Bounding H² instead of H: five Pauli strings on two qubits

Each site has a spin ½ with Pauli matrices X, Y, Z, and a string is a product of these. Enclose the lowest eigenvalue E₀ of
  (a) H = 2Z₁X₂ + 2Y₁X₂ − X₁Z₂ + Z₁Z₂ − 2Y₁Z₂
  (b) H = Z₁X₂ + Y₁X₂ − X₁Z₂ − Z₁Z₂ − Y₁Z₂
  (c) H = Z₁X₂ − Y₁X₂ − 2X₁Z₂ − 2Z₁Z₂ − Y₁Z₂
  (d) H = −Z₁X₂ − 3Y₁X₂ + 2X₁Z₂ + 2Z₁Z₂ − 3Y₁Z₂

Bounds are rounded outwards (lower ones down, upper ones up). Percentages come from the rounded numbers as printed.

(a) A sum Σ aP of mutually anticommuting strings squares to Σ a², so it is at least −√(Σ a²). Splitting the terms into such groups,
  2Z₁X₂ + 2Y₁X₂ ≥ −√(4 + 4) = −2√2
  −X₁Z₂ + Z₁Z₂ − 2Y₁Z₂ ≥ −√(1 + 1 + 4) = −√6
and E₀ ≥ −2√2 − √6 ≥ −5.2780.

In H², only commuting pairs leave cross terms:
  2(2Z₁X₂)(−X₁Z₂) = −4Y₁Y₂
  2(2Z₁X₂)(−2Y₁Z₂) = 8X₁Y₂
  2(2Y₁X₂)(−X₁Z₂) = 4Z₁Y₂
  2(2Y₁X₂)(Z₁Z₂) = 4X₁Y₂
So H² = 14 − 4Y₁Y₂ + 12X₁Y₂ + 4Z₁Y₂.

Grouping again,
  12X₁Y₂ + 4Z₁Y₂ − 4Y₁Y₂ ≤ √(144 + 16 + 16) = 4√11
Thus H² ≤ 14 + 4√11 and E₀ ≥ −5.2218.

For an upper bound, take the state (unnormalized, with Z = 1 on ↑):
  (2 − 3i)|↑↑⟩ + (−1 + 6i)|↑↓⟩ + 6|↓↑⟩ + (3 − i)|↓↓⟩ on sites 1 and 2, with ⟨X₁Z₂⟩ = 7/16, ⟨Y₁X₂⟩ = −29/48, ⟨Y₁Z₂⟩ = 35/48, ⟨Z₁X₂⟩ = −19/24, ⟨Z₁Z₂⟩ = −25/48
This gives ⟨H⟩ = 2·(−19/24) + 2·(−29/48) − 7/16 − 25/48 − 2·(35/48) = −125/24 ≤ −5.2083.

Hence −5.2218 ≤ E₀ ≤ −5.2083, a gap of 0.26% of the trial energy's depth below the spectrum's mean (at 0). Numerically (uncertified) E₀ ≈ −5.2217, so the upper bound has over 99% of the slack.

(b) Grouping the terms,
  Z₁X₂ + Y₁X₂ ≥ −√(1 + 1) = −√2
  −X₁Z₂ − Z₁Z₂ − Y₁Z₂ ≥ −√(1 + 1 + 1) = −√3
and E₀ ≥ −√2 − √3 ≥ −3.1463.

The cross terms are
  2(Z₁X₂)(−X₁Z₂) = −2Y₁Y₂
  2(Z₁X₂)(−Y₁Z₂) = 2X₁Y₂
  2(Y₁X₂)(−X₁Z₂) = 2Z₁Y₂
  2(Y₁X₂)(−Z₁Z₂) = −2X₁Y₂
So H² = 5 − 2Y₁Y₂ + 2Z₁Y₂.

Grouping again,
  2Z₁Y₂ − 2Y₁Y₂ ≤ √(4 + 4) = 2√2
Thus H² ≤ 5 + 2√2 and E₀ ≥ −2.798.

For an upper bound, take the state:
  7|↑↑⟩ + (−3 + 4i)|↑↓⟩ + (4 + 2i)|↓↑⟩ + (6 − 3i)|↓↓⟩ on sites 1 and 2, with ⟨X₁Z₂⟩ = 116/139, ⟨Y₁X₂⟩ = −86/139, ⟨Y₁Z₂⟩ = 58/139, ⟨Z₁X₂⟩ = −78/139, ⟨Z₁Z₂⟩ = 49/139
This gives ⟨H⟩ = −78/139 − 86/139 − 116/139 − 49/139 − 58/139 = −387/139 ≤ −2.7841.

Hence −2.798 ≤ E₀ ≤ −2.7841, a gap of 0.50% of the trial energy's depth below the spectrum's mean (at 0). Numerically E₀ ≈ −2.7979, so the upper bound has over 99% of the slack.

(c) Grouping the terms,
  Z₁X₂ − Y₁X₂ ≥ −√(1 + 1) = −√2
  −2X₁Z₂ − 2Z₁Z₂ − Y₁Z₂ ≥ −√(4 + 4 + 1) = −3
and E₀ ≥ −3 − √2 ≥ −4.4143.

The cross terms are
  2(Z₁X₂)(−2X₁Z₂) = −4Y₁Y₂
  2(Z₁X₂)(−Y₁Z₂) = 2X₁Y₂
  2(−Y₁X₂)(−2X₁Z₂) = −4Z₁Y₂
  2(−Y₁X₂)(−2Z₁Z₂) = 4X₁Y₂
So H² = 11 − 4Y₁Y₂ + 6X₁Y₂ − 4Z₁Y₂.

Grouping again,
  6X₁Y₂ − 4Z₁Y₂ − 4Y₁Y₂ ≤ √(36 + 16 + 16) = 2√17
Thus H² ≤ 11 + 2√17 and E₀ ≥ −4.3871.

For an upper bound, take the state:
  7|↑↑⟩ + (−3 − 2i)|↑↓⟩ + (3 + 2i)|↓↑⟩ + (3 + 6i)|↓↓⟩ on sites 1 and 2, with ⟨X₁Z₂⟩ = ⟨Y₁X₂⟩ = 7/10, ⟨Y₁Z₂⟩ = 13/30, ⟨Z₁X₂⟩ = −7/10, ⟨Z₁Z₂⟩ = 17/30
This gives ⟨H⟩ = −7/10 − 7/10 − 2·(7/10) − 2·(17/30) − 13/30 = −131/30 ≤ −4.3666.

Hence −4.3871 ≤ E₀ ≤ −4.3666, a gap of 0.47% of the trial energy's depth below the spectrum's mean (at 0). Numerically E₀ ≈ −4.38705, so the upper bound has over 99% of the slack.

(d) Grouping the terms,
  −Z₁X₂ − 3Y₁X₂ ≥ −√(1 + 9) = −√10
  2X₁Z₂ + 2Z₁Z₂ − 3Y₁Z₂ ≥ −√(4 + 4 + 9) = −√17
and E₀ ≥ −√10 − √17 ≥ −7.2854.

The cross terms are
  2(−Z₁X₂)(2X₁Z₂) = −4Y₁Y₂
  2(−Z₁X₂)(−3Y₁Z₂) = −6X₁Y₂
  2(−3Y₁X₂)(2X₁Z₂) = 12Z₁Y₂
  2(−3Y₁X₂)(2Z₁Z₂) = −12X₁Y₂
So H² = 27 − 4Y₁Y₂ − 18X₁Y₂ + 12Z₁Y₂.

Grouping again,
  −18X₁Y₂ + 12Z₁Y₂ − 4Y₁Y₂ ≤ √(324 + 144 + 16) = 22
Thus H² ≤ 49 and E₀ ≥ −7.

For an upper bound, take the state:
  (1 + i)|↑↑⟩ + 3i|↑↓⟩ − 3|↓↑⟩ + (1 + i)|↓↓⟩ on sites 1 and 2, with ⟨X₁Z₂⟩ = −6/11, ⟨Y₁X₂⟩ = 9/11, ⟨Y₁Z₂⟩ = ⟨Z₁X₂⟩ = 6/11, ⟨Z₁Z₂⟩ = −7/11
This gives ⟨H⟩ = −6/11 − 3·(9/11) + 2·(−6/11) + 2·(−7/11) − 3·(6/11) = −7. The bounds meet, so E₀ = −7.